Barta's bound for the XY model on an 11-site fragment of the simple cubic lattice

For 11 spins 1/2, H = Σ (SᵢˣSⱼˣ + SᵢʸSⱼʸ) over 14 bonds: 1–3, 2–3, 2–6, 3–4, 3–5, 3–7, 4–8, 6–7, 6–9, 7–8, 7–10, 8–11, 9–10, 10–11. Bound the lowest energy E with total Sᶻ = 1/2, and the step from E to the lowest energy with Sᶻ = 3/2.

Bounds are rounded outwards (lower ones down, upper ones up) unless marked “about”. Errors and the step's range come from the printed bounds.

Rotating the sublattice {3,6,8,10} by π about z (Marshall) makes every exchange element −1/2, so E ≥ min Hψ/ψ for any ψ > 0 on the 462 configurations with 5 spins down. If a counts antiparallel bonds, ψ = 1 has Hψ/ψ = −0.5a. As a is at most 13 and averages 14×2×5×6/(11×10) = 84/11, −6.5 ≤ E ≤ −3.818.

Take ψ = tᵃ with t = 1.13. Exchanging an antiparallel bond's spins adds −½t^(the change in a) to the diagonal energy. The worst configuration at each a:
a | configurations | down spins of the worst | Hψ/ψ
13 | 2 | {1,3,6,8,10} | −½(t⁻² + 8t⁻³ + 4t⁻⁵) ≥ −4.250
12 | 5 | {2,4,7,9,11} | −½(2t⁻¹ + 7t⁻³ + 3t⁻⁵) ≥ −4.125
11 | 14 | {2,3,7,9,11} | −½(t + 2 + 3t⁻¹ + 5t⁻³) ≥ −4.626
10 | 39 | {2,3,7,8,9} | −½(2t + 2 + 5t⁻¹ + t⁻³) ≥ −4.689
9 | 66 | {3,4,6,7,10} | −½(t³ + 2t + 2 + 4t⁻¹) ≥ −4.622
8 | 113 | {2,3,4,7,10} | −½(2t² + 6t) ≥ −4.667
7 | 117 | {1,4,6,8,9} | −½(2t³ + t² + 4t) ≥ −4.342
6 | 61 | {2,4,6,8,9} | −½(4t³ + 2t) ≥ −4.016
5 | 36 | {1,5,9,10,11} | −½(t⁵ + 2t³ + 2t²) ≥ −3.642
4 | 8 | {2,6,9,10,11} | −½(t⁵ + 3t³) ≥ −3.086
3 | 1 | {1…5} | −½(t⁷ + 2t³) ≥ −2.620
So E ≥ −4.689. Raising t worsens the row a = 8, and lowering it a = 10. Numerically, those values of a hold 24% and 17% of the true state's weight.

For comparison, a star of d bonds with Sᶻ = m has its lowest level at −Δ/4 − ½√((d+1)²/4 + (Δ² − 1)m²) if |m| ≤ (d − 1)/2, where Δ = 0 is the zz coupling. Its polarized states, at Δd/4, lie higher. H is the sum of the stars of 3 and 5 bonds around {3,6,8,10}, with the minima −4/4 and −6/4, so E ≥ −3×1 − 1.5 = −4.5.

The eigenvector certifies −4.11058 ≤ E ≤ −4.11057. Barta's and Rayleigh's bounds, each optimized, with parameters counted after symmetry and errors relative to that upper end:
  tᵃ (1 parameter): −4.684 (14%) and −4.044 (1.6%)
  a factor per bond and site (14 parameters): −4.423 (7.6%) and −4.075 (0.87%)
  + pairs at distance 2 (25 parameters): −4.205 (2.3%) and −4.1076 (0.072%)
  + all pairs (27 parameters): −4.182 (1.7%) and −4.1085 (0.050%)
Rayleigh's best t is about 1.169, and at its unrounded value Barta's bound is about −4.9.

With 4 spins down, such functions give [−4.003, −3.9022]. So by them alone the step lies between −4.003 + 4.1085 = 0.1055 and −3.9022 + 4.182 = 0.2798. That sector's eigenvector certifies [−3.90619, −3.90618], and the two eigenvectors narrow the difference to [0.20438, 0.2044].